Choosing moments to bound the energy of a six-site cluster with nine bonds in the Hubbard model

The six sites have one orbital each, and the nine bonds are 1–2–3–4–5–6, 1–4, 1–6, 2–4 and 2–5. The Hamiltonian is H = −t Σ hᵢⱼ + U Σ nᵢ↑nᵢ↓, where hᵢⱼ = Σσ (c†ᵢσ cⱼσ + h.c.) hops along a bond. Here t = 1 and U = 2, so energies are in units of t.

E₀ is the lowest energy of this finite lattice model with three electrons. Which of 11 families of constraints raise a lower bound on it most?

Bounds are rounded outwards (lower ones down, upper ones up), and in the table of candidates, shares between 1.5% and 2% are rounded down. Unless stated otherwise, gaps and percentages come from the printed numbers.

The one-electron levels are −3.189, −0.835, 0, 0.627, 1 and 2.396, so three free electrons leave an open shell, with one in the orbital at −0.835, at a total of −7.21. With the interaction, the best determinant found gives E₀ ≤ −6.610577, and a numerical eigenvector of spin 1/2 over 90 determinants gives E₀ ≤ −6.709008. Their difference, 0.098431, serves as the correlation energy.

A ground state chosen with total Sᶻ = ½ makes the matrix ⟨A†B⟩ positive semidefinite for A, B in any list of operators, and has ⟨A†(Σnᵢ − 3)⟩ = ⟨A†(Sᶻ − ½)⟩ = 0, so the least ⟨H⟩ under these conditions is a lower bound. The first list has 1, cᵢσ, nᵢ, nᵢ↑nᵢ↓, cᵢ↑cᵢ↓, the spins Sᵢ and their adjoints. Operators that lead to an impossible sector are set to annihilate the state. Averaging over the four permutations of the sites that preserve H leaves 110 unknown moments, and the bound is −7.212169, which up to rounding is no better than dropping the interaction. No state has the optimal moments found. They make site 2 empty, single and double with probabilities p₀ = 0.432, p₁ = 0.568 and p₂ = 0.000, for which Cauchy–Schwarz limits √(⟨h₁₂⟩² + ⟨h₂₃⟩² + ⟨h₂₄⟩² + ⟨h₂₅⟩²) to √(8p₁)(√p₀ + √p₂) = 1.40, yet they have √(0.685² + 0.886² + 1.136² + 0.685²) = 1.74.

At site 1 the equations of motion are
  [c₁↑, H] = −c₂↑ − c₄↑ − c₆↑ + 2n₁↓c₁↑,
  [n₁↓c₁↑, H] = 2n₁↓c₁↑ − (n₁↓c₂↑ − S⁻₁c₂↓ + c†₂↓c₁↑c₁↓) − (n₁↓c₄↑ − S⁻₁c₄↓ + c†₄↓c₁↑c₁↓) − (n₁↓c₆↑ − S⁻₁c₆↓ + c†₆↓c₁↑c₁↓).
They suggest some of these 11 candidates, each taken together with adjoints, spin-rotated images and i ↔ j:
- Hubbard operators: nᵢ↓cᵢ↑ on the 6 sites
- spin-flip hops: c†ᵢ↑cⱼ↓ on the 9 bonds
- singlet pairs: cᵢ↑cⱼ↓ − cᵢ↓cⱼ↑ on the 9 bonds
- spin-dressed electrons: Sᶻᵢcⱼ↑ + S⁻ᵢcⱼ↓ on the 9 bonds
- charge-dressed electrons: nᵢcⱼ↑ on the 9 bonds
- pair-dressed holes: c†ⱼ↓cᵢ↑cᵢ↓ on the 9 bonds
- electron triples: cᵢ↑cᵢ↓cⱼ↑ on the 9 bonds
- distant spin dressings: Sᶻᵢcₖ↑ + S⁻ᵢcₖ↓ on the 5 pairs i, k two bonds apart
- distant hops: c†ᵢσ cₖσ′ on the 5 pairs i, k two bonds apart
- two-site density matrices: ρ ⪰ 0 on the 9 bonds
- stationarity conditions: ⟨[H, A†B]⟩ = 0, true of any eigenstate, for A and B of the form cᵢ↑ or nᵢ↓cᵢ↑

Each round tries every candidate left. The table gives the share of the remaining gap that it closes, and the best is kept. A row ends when its family is kept. We stop after four rounds. Figures for sets whose bounds aren't printed use unrounded values.

candidate | round 1 | round 2 | round 3 | round 4
Hubbard operators | 91%
spin-flip hops | 17% | 1% | 16% | 9%
singlet pairs | 4% | 0% | 0% | 0%
spin-dressed electrons | 0% | 60%
charge-dressed electrons | 13% | 57% | 79%
pair-dressed holes | 75% | 44% | 49% | 92%
electron triples | 0% | 11% | 14% | 25%
distant spin dressings | 0% | 42% | 56% | 65%
distant hops | 1.9% | 4% | 10% | 4%
two-site density matrices | 50% | 48% | 45% | 23%
stationarity conditions | 0% | 10% | 1% | 15%

round | added | moments | largest block | seconds for the kept set | E₀ ≥ | gap/correlation energy
1 | Hubbard operators | 154 | 11 | 0.06 | −6.754064 | 46%
2 | spin-dressed electrons | 332 | 15 | 0.2 | −6.726864 | 18%
3 | charge-dressed electrons | 556 | 22 | 0.6 | −6.712701 | 3.8%
4 | pair-dressed holes | 820 | 29 | 0.9 | −6.709312 | 0.31%

The spin-dressed electrons work together with the Hubbard operators: they raise the bound by under 0.001 in round 1, but by 0.027200 in round 2. Once the Hubbard operators are in, the gain from pair-dressed holes falls from 0.378 to 0.020. Leaving one family out of the final set multiplies its gap by 19 (Hubbard operators), 13 (spin-dressed electrons), 30 (charge-dressed electrons) and 12 (pair-dressed holes).

Here are some uncertified moments of the optima found, beside the symmetry-averaged trial state's. Spin correlations are left out where the energy needn't fix them yet.

moment | round 1 | round 2 | round 4 | trial state
⟨n₁⟩ | 0.410 | 0.403 | 0.399 | 0.399
⟨n₂⟩ | 0.547 | 0.552 | 0.554 | 0.554
⟨n₃⟩ | 0.493 | 0.498 | 0.498 | 0.498
⟨n₆⟩ | 0.594 | 0.593 | 0.595 | 0.595
⟨n₁↑n₁↓⟩ | 0.019 | 0.022 | 0.024 | 0.024
⟨n₂↑n₂↓⟩ | 0.048 | 0.053 | 0.056 | 0.056
⟨n₃↑n₃↓⟩ | 0.019 | 0.021 | 0.024 | 0.024
⟨n₆↑n₆↓⟩ | 0.015 | 0.018 | 0.019 | 0.019
⟨h₁₂⟩ | 0.684 | 0.691 | 0.693 | 0.693
⟨h₁₆⟩ | 0.772 | 0.760 | 0.756 | 0.756
⟨h₂₃⟩ | 0.865 | 0.868 | 0.869 | 0.869
⟨h₂₄⟩ | 1.080 | 1.087 | 1.092 | 1.092
⟨S₁·S₂⟩ | – | −0.050 | −0.048 | −0.048
⟨S₁·S₆⟩ | – | −0.044 | −0.048 | −0.048
⟨S₂·S₃⟩ | – | −0.074 | −0.077 | −0.077
⟨S₂·S₄⟩ | – | −0.131 | −0.134 | −0.135

The mean occupations per one-electron orbital, each rounded on its own, are:

level | round 1 | round 2 | round 4 | trial state
−3.189 | 1.967 | 1.974 | 1.978 | 1.978
−0.835 | 0.998 | 0.993 | 0.994 | 0.995
0.000 | 0.022 | 0.014 | 0.009 | 0.008
0.627 | 0.005 | 0.007 | 0.007 | 0.007
1.000 | 0.007 | 0.008 | 0.008 | 0.008
2.396 | 0.001 | 0.002 | 0.004 | 0.004

With the multipliers checked in interval arithmetic, the families kept give −6.709312 ≤ E₀ ≤ −6.709008. For other values of U, here is the bracket with the first list and Hubbard operators, and the share of it that one more family closes.

U | −8 | −2 | 1 | 4 | 8 | 16
E₀ ≤ | −12.063 | −7.968 | −6.934 | −6.373 | −5.975 | −5.622
E₀ ≥ | −12.949 | −8.077 | −6.949 | −6.493 | −6.227 | −6.038
spin-flip hops | 6% | 8% | 0% | 3% | 4% | 5%
singlet pairs | 0% | 0% | 0% | 0% | 0% | <0.1%
spin-dressed electrons | 25% | 52% | 60% | 61% | 64% | 67%
charge-dressed electrons | 47% | 64% | 59% | 57% | 58% | 60%
pair-dressed holes | 40% | 53% | 47% | 40% | 35% | 25%
electron triples | 6% | 9% | 10% | 11% | 8% | 5%
distant spin dressings | 7% | 26% | 42% | 43% | 40% | 28%
distant hops | <0.1% | 5% | 5% | 3% | 3% | 3%
two-site density matrices | 41% | 53% | 50% | 44% | 35% | 28%
stationarity conditions | 8% | 6% | 9% | 13% | 18% | 20%